Bazley against Temple for masses 3, 1 and 200 and charges −1/2, −1 and 20

In the 3D continuum (ħ = 1), three particles with masses 3, 1 and 200 and charges −1/2, −1 and 20 have
H = p₁²/6 + p₂²/2 + p₃²/400 + 1/(2r₁₂) − 10/r₁₃ − 20/r₂₃.
E is the bottom of the spectrum at zero total momentum.

Final and intermediate bounds are rounded outwards (lower ones down, upper ones up), with the masses around a fixed centre rounded up. Gaps come from the printed bounds.

1. Bazley's projection. Since p₃² = (p₁ + p₂)² = p₁²/2 − p₂² + 2((1/2)p₁ + p₂)², the kinetic energy is at least that of masses 2.98 and 1.01 around a fixed centre. Without 1/(2r₁₂) the ground state is exp(−29.8r₁₃ − 20.2r₂₃), at −149 − 202 = −351, and the next level is 447/4 higher. That alone gives E ≥ −351. The bare ground state has ⟨r₁₂⟩ = 3/59.6 + 3/40.4 − (3·29.8² + 7·29.8·20.2 + 3·20.2²)/(2·50³) ≤ 0.09219, so by Cauchy–Schwarz 1/(2r₁₂) is at least (1/2)/0.09219 times its projector. That lifts this one state and leaves the next level where it is.
E ≥ −351 + min((1/2)/0.09219, 447/4) ≥ −345.577. It also shows that H's second level is at least −239.25.

2. Unscreened exponents. For ψ = exp(−29.6r₁₃ − 19.9r₂₃),
Hψ/ψ = −41665451/120000 + 11/(750r₁₃) − 0.0005/r₂₃ + 1/(2r₁₂) − 2.9452·cos θ, with θ the angle at 3.
1/r₁₃ has mean and standard deviation 29.6, and 1/r₂₃ has 19.9; cos θ has mean 0 and variance 1/3. These are independent. Particle 2's cloud has the potential 1/r − (19.9 + 1/r)e^(−39.8r), and ⟨1/r₁₂²⟩ = ∫k dk/((1 + k²/3504.64)(1 + k²/1584.04))².
⟨1/r₁₂⟩ = 29.6·19.9·(29.6² + 3·29.6·19.9 + 19.9²)/49.5³ ≈ 14.7605
⟨1/r₁₂²⟩ = 2·589.04²·1272.17/480.15² − 8·589.04⁴·ln(29.6/19.9)/480.15³ ≈ 374.698, so Var(1/r₁₂) ≈ 156.83
⟨1/(r₁₂r₁₃)⟩ = 29.6²·19.9·69.4/49.5² ≈ 493.839, so their covariance is about 56.928
⟨1/(r₁₂r₂₃)⟩ = 19.9²·29.6·79.1/49.5² ≈ 378.411, so their covariance is about 84.677
⟨cos θ/r₁₂⟩ = 589.04²/49.5³ ≈ 2.8607
H's mean is −41665451/120000 + (11/750)·29.6 − 0.0005·19.9 + (1/2)·14.7605, between −339.408 and −339.407, so E ≤ −339.407. Its variance, about ((11/750)·29.6)² + (0.0005·19.9)² + 2.9452²/3 + (1/4)·156.83 + (11/750)·56.928 − 0.0005·84.677 − 2.9452·2.8607, is at most 34.66.
Temple's inequality, mean − variance/(second level − mean), gives E ≥ −339.408 − 34.66/(339.407 − 239.25) ≥ −339.755.

3. Screened exponents. For ψ = exp(−29.3r₁₃ − 19.7r₂₃),
Hψ/ψ = −20414587/60000 − 521/(6000r₁₃) − 0.2015/r₂₃ + 1/(2r₁₂) − 2.88605·cos θ.
1/r₁₃ has mean and standard deviation 29.3, and 1/r₂₃ has 19.7.
⟨1/r₁₂⟩ = 29.3·19.7·(29.3² + 3·29.3·19.7 + 19.7²)/49³ ≈ 14.611706
⟨1/r₁₂²⟩ = 2·577.21²·1246.58/470.4² − 8·577.21⁴·ln(29.3/19.7)/470.4³ ≈ 367.17977, so Var(1/r₁₂) ≈ 153.68
⟨1/(r₁₂r₁₃)⟩ = 29.3²·19.7·68.7/49² ≈ 483.91161, so their covariance is about 55.789
⟨1/(r₁₂r₂₃)⟩ = 19.7²·29.3·78.3/49² ≈ 370.82557, so their covariance is about 82.975
⟨cos θ/r₁₂⟩ = 577.21²/49³ ≈ 2.8319
H's mean is −20414587/60000 − (521/6000)·29.3 − 0.2015·19.7 + (1/2)·14.611706, between −339.452 and −339.451, so E ≤ −339.451. Its variance, about ((521/6000)·29.3)² + (0.2015·19.7)² + 2.88605²/3 + (1/4)·153.68 − (521/6000)·55.789 − 0.2015·82.975 − 2.88605·2.8319, is at most 33.69.
Temple's inequality gives E ≥ −339.452 − 33.69/(339.451 − 239.25) ≥ −339.789.

4. Retuned exponents, aimed at Temple's bound. For ψ = exp(−29.5r₁₃ − 19.8r₂₃),
Hψ/ψ = −41306087/120000 − 23/(1200r₁₃) − 0.101/r₂₃ + 1/(2r₁₂) − 2.9205·cos θ.
1/r₁₃ has mean and standard deviation 29.5, and 1/r₂₃ has 19.8.
⟨1/r₁₂⟩ = 29.5·19.8·(29.5² + 3·29.5·19.8 + 19.8²)/49.3³ ≈ 14.695173
⟨1/r₁₂²⟩ = 2·584.1²·1262.29/478.21² − 8·584.1⁴·ln(29.5/19.8)/478.21³ ≈ 371.41097, so Var(1/r₁₂) ≈ 155.46
⟨1/(r₁₂r₁₃)⟩ = 29.5²·19.8·69.1/49.3² ≈ 489.88420, so their covariance is about 56.377
⟨1/(r₁₂r₂₃)⟩ = 19.8²·29.5·78.8/49.3² ≈ 374.95986, so their covariance is about 83.995
⟨cos θ/r₁₂⟩ = 584.1²/49.3³ ≈ 2.8473
H's mean is −41306087/120000 − (23/1200)·29.5 − 0.101·19.8 + (1/2)·14.695173, between −339.436 and −339.435, so E ≤ −339.435. Its variance, about ((23/1200)·29.5)² + (0.101·19.8)² + 2.9205²/3 + (1/4)·155.46 − (23/1200)·56.377 − 0.101·83.995 − 2.9205·2.8473, is at most 28.15.
Temple's inequality gives E ≥ −339.436 − 28.15/(339.435 − 239.25) ≥ −339.717.

Result: −339.717 ≤ E ≤ −339.451. Relative to the trial state's total binding, 339.451, the gaps are 3.4% (no repulsion), 1.8% (Bazley), 0.090% (Temple, unscreened exponents), 0.100% (Temple, screened exponents) and 0.078% (Temple, retuned exponents). A large basis gives −339.466 (uncertified), 0.251 above the lower bound and 0.015 below the upper. By Eckart's inequality, the ground state's weight in exp(−29.3r₁₃ − 19.7r₂₃) is at least (339.451 − 239.25)/(339.717 − 239.25) ≥ 0.9973.

Second case. Three particles with masses 3, 1 and 200 and charges −3/4, −1 and 20 have
H = p₁²/6 + p₂²/2 + p₃²/400 + 3/(4r₁₂) − 15/r₁₃ − 20/r₂₃.

1. Bazley's projection. Since p₃² = (p₁ + p₂)² = p₁²/2 − p₂² + 2((1/2)p₁ + p₂)², the kinetic energy is at least that of masses 2.98 and 1.01 around a fixed centre. Without 3/(4r₁₂) the ground state is exp(−44.7r₁₃ − 20.2r₂₃), at −1341/4 − 202 = −2149/4, and the next level is 303/2 higher. That alone gives E ≥ −537.25. The bare ground state has ⟨r₁₂⟩ = 3/89.4 + 3/40.4 − (3·44.7² + 7·44.7·20.2 + 3·20.2²)/(2·64.9³) ≤ 0.08306, so by Cauchy–Schwarz 3/(4r₁₂) is at least (3/4)/0.08306 times its projector.
E ≥ −2149/4 + min((3/4)/0.08306, 303/2) ≥ −528.23. It also shows that H's second level is at least −385.75.

2. Unscreened exponents. For ψ = exp(−44.3r₁₃ − 19.9r₂₃),
Hψ/ψ = −1274359/2400 − 71/(6000r₁₃) − 0.0005/r₂₃ + 3/(4r₁₂) − 4.40785·cos θ, with θ the angle at 3.
1/r₁₃ has mean and standard deviation 44.3, and 1/r₂₃ has 19.9; cos θ has mean 0 and variance 1/3. These are independent. Particle 2's cloud has the potential 1/r − (19.9 + 1/r)e^(−39.8r), and ⟨1/r₁₂²⟩ = ∫k dk/((1 + k²/7849.96)(1 + k²/1584.04))².
⟨1/r₁₂⟩ = 44.3·19.9·(44.3² + 3·44.3·19.9 + 19.9²)/64.2³ ≈ 16.66865
⟨1/r₁₂²⟩ = 2·881.57²·2358.5/1566.48² − 8·881.57⁴·ln(44.3/19.9)/1566.48³ ≈ 487.9783, so Var(1/r₁₂) ≈ 210.13
⟨1/(r₁₂r₁₃)⟩ = 44.3²·19.9·84.1/64.2² ≈ 796.8681, so their covariance is about 58.447
⟨1/(r₁₂r₂₃)⟩ = 19.9²·44.3·108.5/64.2² ≈ 461.8166, so their covariance is about 130.11
⟨cos θ/r₁₂⟩ = 881.57²/64.2³ ≈ 2.9370
H's mean is −1274359/2400 − (71/6000)·44.3 − 0.0005·19.9 + (3/4)·16.66865, between −519.02 and −519.01, so E ≤ −519.01. Its variance, about ((71/6000)·44.3)² + (0.0005·19.9)² + 4.40785²/3 + (9/16)·210.13 − 0.01775·58.447 − 0.00075·130.11 − 6.611775·2.9370, is at most 104.4.
Temple's inequality, mean − variance/(second level − mean), gives E ≥ −519.02 − 104.4/(519.01 − 385.75) ≥ −519.81.

3. Screened exponents. For ψ = exp(−44r₁₃ − 19.4r₂₃),
Hψ/ψ = −15498827/30000 − 17/(150r₁₃) − 0.503/r₂₃ + 3/(4r₁₂) − 4.268·cos θ.
1/r₁₃ has mean and standard deviation 44, and 1/r₂₃ has 19.4.
⟨1/r₁₂⟩ = 44·19.4·(44² + 3·44·19.4 + 19.4²)/63.4³ ≈ 16.3229
⟨1/r₁₂²⟩ = 2·853.6²·2312.36/1559.64² − 8·853.6⁴·ln(44/19.4)/1559.64³ ≈ 468.506, so Var(1/r₁₂) ≈ 202.07
⟨1/(r₁₂r₁₃)⟩ = 44²·19.4·82.8/63.4² ≈ 773.676, so their covariance is about 55.468
⟨1/(r₁₂r₂₃)⟩ = 19.4²·44·107.4/63.4² ≈ 442.468, so their covariance is about 125.80
⟨cos θ/r₁₂⟩ = 853.6²/63.4³ ≈ 2.8592
H's mean is −15498827/30000 − (17/150)·44 − 0.503·19.4 + (3/4)·16.3229, between −519.14 and −519.13, so E ≤ −519.13. Its variance, about ((17/150)·44)² + (0.503·19.4)² + 4.268²/3 + (9/16)·202.07 − 0.17·55.468 − 0.7545·125.80 − 6.402·2.8592, is at most 117.2.
Temple's inequality gives E ≥ −519.14 − 117.2/(519.13 − 385.75) ≥ −520.02.

4. Retuned exponents, aimed at Temple's bound. For ψ = exp(−44.3r₁₃ − 19.7r₂₃),
Hψ/ψ = −31620187/60000 − 71/(6000r₁₃) − 0.2015/r₂₃ + 3/(4r₁₂) − 4.36355·cos θ.
1/r₁₃ has mean and standard deviation 44.3, and 1/r₂₃ has 19.7.
⟨1/r₁₂⟩ = 44.3·19.7·(44.3² + 3·44.3·19.7 + 19.7²)/64³ ≈ 16.54145
⟨1/r₁₂²⟩ = 2·872.71²·2350.58/1574.4² − 8·872.71⁴·ln(44.3/19.7)/1574.4³ ≈ 480.8708, so Var(1/r₁₂) ≈ 207.25
⟨1/(r₁₂r₁₃)⟩ = 44.3²·19.7·83.7/64² ≈ 790.0220, so their covariance is about 57.236
⟨1/(r₁₂r₂₃)⟩ = 19.7²·44.3·108.3/64² ≈ 454.5741, so their covariance is about 128.71
⟨cos θ/r₁₂⟩ = 872.71²/64³ ≈ 2.9054
H's mean is −31620187/60000 − (71/6000)·44.3 − 0.2015·19.7 + (3/4)·16.54145, between −519.10 and −519.09, so E ≤ −519.09. Its variance, about ((71/6000)·44.3)² + (0.2015·19.7)² + 4.36355²/3 + (9/16)·207.25 − 0.01775·57.236 − 0.30225·128.71 − 6.545325·2.9054, is at most 80.03.
Temple's inequality gives E ≥ −519.10 − 80.03/(519.09 − 385.75) ≥ −519.71.

Result: −519.71 ≤ E ≤ −519.13. Relative to the trial state's total binding, 519.13, the gaps are 3.5% (no repulsion), 1.8% (Bazley), 0.13% (Temple, unscreened exponents), 0.17% (Temple, screened exponents) and 0.11% (Temple, retuned exponents). A large basis gives −519.16 (uncertified). By Eckart's inequality, the ground state's weight in exp(−44r₁₃ − 19.4r₂₃) is at least (519.13 − 385.75)/(519.71 − 385.75) ≥ 0.9956.